Casimir bounds for Cr₄Cu₃ as a pair of butterflies sharing a body site

Sites 1, 3, 4, 6 are Cr³⁺ (s = 3/2); sites 2, 5, 7 are Cu²⁺ (s = 1/2). H = Σ J Sᵢ·Sⱼ over 10 bonds (model values, cm⁻¹):
J = 20 on 1–2, 1–4, 2–3, 3–6
J = 10 on 2–4, 2–6
J = −10 on 1–5, 2–5, 2–7, 3–7
Bound E₀, the lowest of its 2048 energies, by splitting H into solvable pieces.

Bounds are rounded outwards (lower ones down, upper ones up). Gaps, the slack and its shares come from the printed numbers.

If H is a sum of pieces, E₀ is at least the sum of their lowest eigenvalues. S(A) sums the spins on the sites A, so S(A)² = Σ s(s+1) + 2Σ Sᵢ·Sⱼ. Two such spins of sizes a and b, coupled to c (written a ⊗ b → c), have S(A)·S(B) = [c(c+1) − a(a+1) − b(b+1)]/2. Images are under (1 3)(4 6)(5 7).

Minimizing each bond, E₀ ≥ −2×20×(1/2)×(3/2 + 1) − 2×20×(3/2)×(3/2 + 1) − 2×10×(1/2)×(3/2) − 2×10×(1/2)×(3/2 + 1) − 2×10×(1/2)×(1/2) = −245. That would need S₂·S(1,3,4,6) = −4×1.25 = −5, below its minimum −3.5.

A star is a site with some of its neighbours. A linear program shares the couplings among stars:
  5 S₂·S(1,3,4,6) ≥ −5×(1/2)×(6 + 1) = −17.5
  15 S₁·S(2,4) ≥ −15×(3/2)×(2 + 1) = −67.5; likewise S₃·S(2,6)
  5 S₄·S(1,2) ≥ −5×(3/2)×(2 + 1) = −22.5; likewise S₆·S(2,3)
  −10 S₁·S₅ ≥ −10×(3/2)×(1/2) = −7.5; likewise S₃·S₇
  −10 S₂·S₅ ≥ −10×(1/2)×(1/2) = −2.5; likewise S₂·S₇
Pairs in several pieces get their full J: 15 + 5 = 20 on 1–2, 1–4; 2×5 = 10 on 2–4 (and pairs equivalent by symmetry). So E₀ ≥ −17.5 − 2×67.5 − 2×22.5 − 2×7.5 − 2×2.5 = −217.5. No weights do better: ⟨Sᵢ·Sⱼ⟩ = −0.875 on 1–2, 2–3, 2–4, 2–6; −3.625 on 1–4, 3–6; 0.75 on 1–5, 3–7; 0.25 on 2–5, 2–7 obeys all such inequalities at this energy. But it makes S(1,2,4)² = 8.25 + 2×(−2×0.875 − 3.625) = −2.5, below its minimum 0.75.

Adding triangles:
  10 S₁·S(2,4) ≥ −10×(3/2)×(2 + 1) = −45; likewise S₃·S(2,6)
  5 S(1,2,4)² ≥ 5×(1/2)×(3/2) = 3.75; likewise S(2,3,6)²
  −10 S₁·S₅ ≥ −10×(3/2)×(1/2) = −7.5; likewise S₃·S₇
  −10 S₂·S₅ ≥ −10×(1/2)×(1/2) = −2.5; likewise S₂·S₇
Pairs in several pieces get their full J: 2×10 = 20 on 1–2, 1–4 (and pairs equivalent by symmetry). Subtract the squares' s(s+1) terms, 20×3.75 + 10×0.75 = 82.5. So E₀ ≥ −2×45 + 2×3.75 − 2×7.5 − 2×2.5 − 82.5 = −185. Bicliques such as S(1,2)·S(4,5) gain nothing.

S(A)², S(B)² and S(A)·S(B) commute, so mixed pieces are solvable too, bonded or not:
  17.5 S₁·S(2,4) + 5 S(2,4)² is least at 3/2 ⊗ 2 → 1/2: 17.5×(−4.5) + 5×6 = −48.75 [2 images]
  −10 S₅·S(1,2) + 1.25 S(1,2)² is least at 1/2 ⊗ 2 → 5/2: −10×1 + 1.25×6 = −2.5 [2 images]
  2.5 S₁·S₄ ≥ −2.5×(3/2)×(3/2 + 1) = −9.375; likewise S₃·S₆
Pairs in several pieces get their full J: 17.5 + 2.5 = 20 on 1–2, 1–4 (and pairs equivalent by symmetry). Subtract the squares' s(s+1) terms, 12.5×3.75 + 12.5×0.75 = 56.25. So E₀ ≥ −2×48.75 − 2×2.5 − 2×9.375 − 56.25 = −177.5.

Any state's mean energy bounds E₀ from above. A collinear state with 2, 4, 6 down frustrates 2–4, 2–5, 2–6, 2–7 and gives −2×45 − 2×15 − 2×7.5 + 2×2.5 + 2×7.5 = −115. In a coupled state Sᵢ acts as gᵢS(A) (projection theorem), with g = 1 at first. Joining A to B adds the energy K times the product S(A)·S(B), where K = Σ J gᵢgⱼ over the bonds between them:
  Align S(1,5) to 2: g = 1/4 for s = 1/2 and 3/4 for s = 3/2, inner bonds −10×0.75 = −7.5.
  Align S(3,7) to 2: g = 1/4 for s = 1/2 and 3/4 for s = 3/2, inner bonds −10×0.75 = −7.5.
  S(3,7) with S₆, 2 ⊗ 3/2 → 1/2: product (0.75 − 6 − 3.75)/2 = −4.5, K = 20×(3/4) = 15, energy −67.5; g scales by (6 − 4.5)/0.75 = 2 and −1.
  S(1,5) with S₄, 2 ⊗ 3/2 → 1/2: product (0.75 − 6 − 3.75)/2 = −4.5, K = 20×(3/4) = 15, energy −67.5; g scales by (6 − 4.5)/0.75 = 2 and −1.
  S(1,4,5) with S(3,6,7), 1/2 ⊗ 1/2 → 1: product (2 − 0.75 − 0.75)/2 = 0.25, K = 0, energy 0; g scales by 1/2 and 1/2.
  S(1,3…7) with S₂, 1 ⊗ 1/2 → 1/2: product (0.75 − 2 − 0.75)/2 = −1, K = 2×20×(3/4) + 2×10×(−1/2) − 2×10×(1/4) = 15, energy −15.
So E₀ ≤ −2×7.5 − 2×67.5 − 15 = −165, with S = 1/2.

method | certified E₀ | relative gap to −169.37
10 bonds | ≥ −245.00 | 45%
+ 69 stars | ≥ −217.50 | 28%
+ 4 triangles | ≥ −185.00 | 9.2%
+ 2 bicliques | ≥ −185.00 | 9.2%
6 pieces as above | ≥ −177.50 | 4.8%
best mixed pieces found (<0.1 s) | ≥ −177.06 | 4.5%
SDP, ⟨O†O⟩ ≥ 0 for O linear in the spins (12 moments, <0.1 s) | ≥ −202.19 | 19%
SDP, O quadratic (103 moments, <0.1 s) | ≥ −170.59 | 0.72%
collinear | ≤ −115.00 | 32%
coupled | ≤ −165.00 | 2.6%
diagonalization (blocks ≤ 78, <0.1 s) | −169.38 to −169.37 | 0

Uncertified ⟨Sᵢ·Sⱼ⟩, averaged over images, in the ground state (coupled state in brackets): −0.88 (−0.75) on 1–2, −3.41 (−3.38) on 1–4, 0.63 (0.75) on 1–5, 0.58 (0.50) on 2–4, −0.15 (−0.25) on 2–5. The last split's slack, −169.37 + 177.5 = 8.13, divides among its pieces by how far their means in that state (from unrounded correlations) exceed their minima:
piece | mean | minimum | share with images
17.5 S₁·S(2,4) + 5 S(2,4)² | −46.68 | −48.75 | 51%
−10 S₅·S(1,2) + 1.25 S(1,2)² | −1.37 | −2.5 | 28%
2.5 S₁·S₄ | −8.51 | −9.375 | 21%

Diagonalization finds S = 1/2 for the ground state. It puts other total spins, led by 3/2, above −164.87, so at least 4.5 cm⁻¹ higher.